Diffusion coefficient of a lattice gas whose particles have two internal states

Each site of an infinite chain is empty (0) or holds one particle, in state X or Y. Strings of adjacent sites change at these rates, which add where two rules make the same change:
X0 ⇌ 0X: 4 both ways
XY ⇌ YX: 1 both ways
X0 ⇌ Y0: 1/2 both ways
0X ⇌ 0Y: 1/2 both ways
In equilibrium the sites are independent, and 0, X, Y have probabilities 1/2, 1/4, 1/4. Particles are conserved, so there is no gap: if nothing else is conserved, hydrodynamics predicts that a wave of small wave number k relaxes at the rate Dk². Bound the Green–Kubo coefficient D.

Bounds are rounded outwards (lower ones down, upper ones up). Percentages come from the printed bounds, and the one after “at least” is rounded down.

The density is 1/2, and the particle number's variance per site is χ = 1/4. By the Varadhan–Spohn formula, Dχ is the infimum of ΣPc(d + δG)². The sum is over the forward moves, of probability P, rate c and particle displacement d, and δG is the change in any weighted count G of local patterns. G = 0 gives Dχ ≤ (1/8)(4) = 1/2, so D ≤ 2.

Upper bounds. Let N count a pattern, with * for any site. Scaling one count optimally removes b²/A, where b = ΣPc·d·δG and A = ΣPc·δG². For G = N(XY) − N(YX), the flux Pc splits by (d, δG), apart from (0, 0), as (0, −2): 1/64, (0, −1): 1/16, (0, 1): 1/32, (1, 0): 9/32, (1, 1): 3/16, (1, 2): 1/32. The distinct gains from a pattern of up to 3 sites that contains no 0, alone or less its mirror image:
G | b | A | D ≤
N(XY) | 1/8 | 25/128 | 1.680
N(XXY) | 1/32 | 109/2048 | 1.927
N(XY) − N(YX) | 1/4 | 15/32 | 1.467
N(XXY) − N(YXX) | 1/16 | 51/512 | 1.844
Together, N(XY) − N(YX) and N(X*Y) − N(Y*X) have A = [[15,−7], [−7,16]]/32 and b = (1/4, 0). The weights −A⁻¹b = (−128/191, −56/191) remove b·A⁻¹b, and give D ≤ 1.330.

Lower bounds. Take other reversible rates a, of either sign, on the same moves, such that forward minus backward rates in a window equal h(window less its last site) − h(window less its first). Then ΣPa·δG = 0 for every G, and Cauchy–Schwarz gives Dχ ≥ (ΣPad)²/Σ(Pa²/c).
With each rule padded to 2 sites, take a = 6 for X0→0X (c = 4), 4 for XY→YX (c = 1), −1 for X0→Y0 (c = 1/2), 1 for 0X→0Y (c = 1/2). Here c counts only the rules as padded. Then h = 5[X] + [Y], where brackets test a pattern. So Dχ ≥ (3/4)²/(21/8), and D ≥ 6/7.
With each rule padded to 4 sites, take a = 17 for 0X00→00X0 (c = 4), 14 for 0X0X→00XX (c = 4), 13 for 0X0Y→00XY (c = 4), 14 for XX00→X0X0 (c = 4), 11 for XX0X→X0XX (c = 4), 10 for XX0Y→X0XY (c = 4), 13 for YX00→Y0X0 (c = 4), 10 for YX0X→Y0XX (c = 4), 9 for YX0Y→Y0XY (c = 4), 5 for 0XY0→0YX0 (c = 1), 6 for 0XYX→0YXX (c = 1), 5 for 0XYY→0YXY (c = 1), 6 for XXY0→XYX0 (c = 1), 7 for XXYX→XYXX (c = 1), 6 for XXYY→XYXY (c = 1), 5 for YXY0→YYX0 (c = 1), 6 for YXYX→YYXX (c = 1), 5 for YXYY→YYXY (c = 1), −1 for 0X00→0Y00 (c = 1/2), 1 for 0X0X→0Y0X (c = 1/2), 1 for 0X0Y→0Y0Y (c = 1/2), −4 for XX00→XY00 (c = 1/2), −2 for XX0X→XY0X (c = 1/2), −2 for XX0Y→XY0Y (c = 1/2), −4 for YX00→YY00 (c = 1/2), −2 for YX0X→YY0X (c = 1/2), −2 for YX0Y→YY0Y (c = 1/2), 1 for 00X0→00Y0 (c = 1/2), 4 for 00XX→00YX (c = 1/2), 4 for 00XY→00YY (c = 1/2), −1 for X0X0→X0Y0 (c = 1/2), 2 for X0XX→X0YX (c = 1/2), 2 for X0XY→X0YY (c = 1/2), −1 for Y0X0→Y0Y0 (c = 1/2), 2 for Y0XX→Y0YX (c = 1/2), 2 for Y0XY→Y0YY (c = 1/2). Here c counts only the rules as padded. Then h = 16[*X*] − 6[*XX] − 7[*XY] + [*Y*] + 3[*YX] + 3[*YY] + [X*X] + 2[X*Y] − 6[XX*] + 5[XXX] + 5[XXY] + 3[XY*] − 5[XYX] − 5[XYY] + 2[Y*X] + 2[Y*Y] − 7[YX*] + 5[YXX] + 5[YXY] + 3[YY*] − 5[YYX] − 5[YYY]. So Dχ ≥ (27/16)²/(2703/256), and D ≥ 972/901.

Optimizing over all patterns, or all such rates, within a window:
sites | independent choices of a | D ≥ | D ≤ | seconds
2 | 2 | 0.8571 | 1.467 | <0.01
3 | 2 | 0.8571 | 1.318 | 0.01
4 | 8 | 1.080 | 1.267 | 0.08
5 | 16 | 1.099 | 1.248 | 0.8
6 | 54 | 1.172 | – | 0.7

So 1.172 ≤ D ≤ 1.248, a width of 6.1% of the upper bound. The uncorrelated estimate G = 0 is too high by at least 60%. With the same rates at other densities (a on 5 sites, G on 4):
density | bound from G = 0 | D ≥ | D ≤
1/10 | 2.000 | 1.803 | 1.846
1/4 | 2.000 | 1.523 | 1.621
3/4 | 2.000 | 0.7271 | 0.9324
9/10 | 2.000 | 0.5260 | 0.7401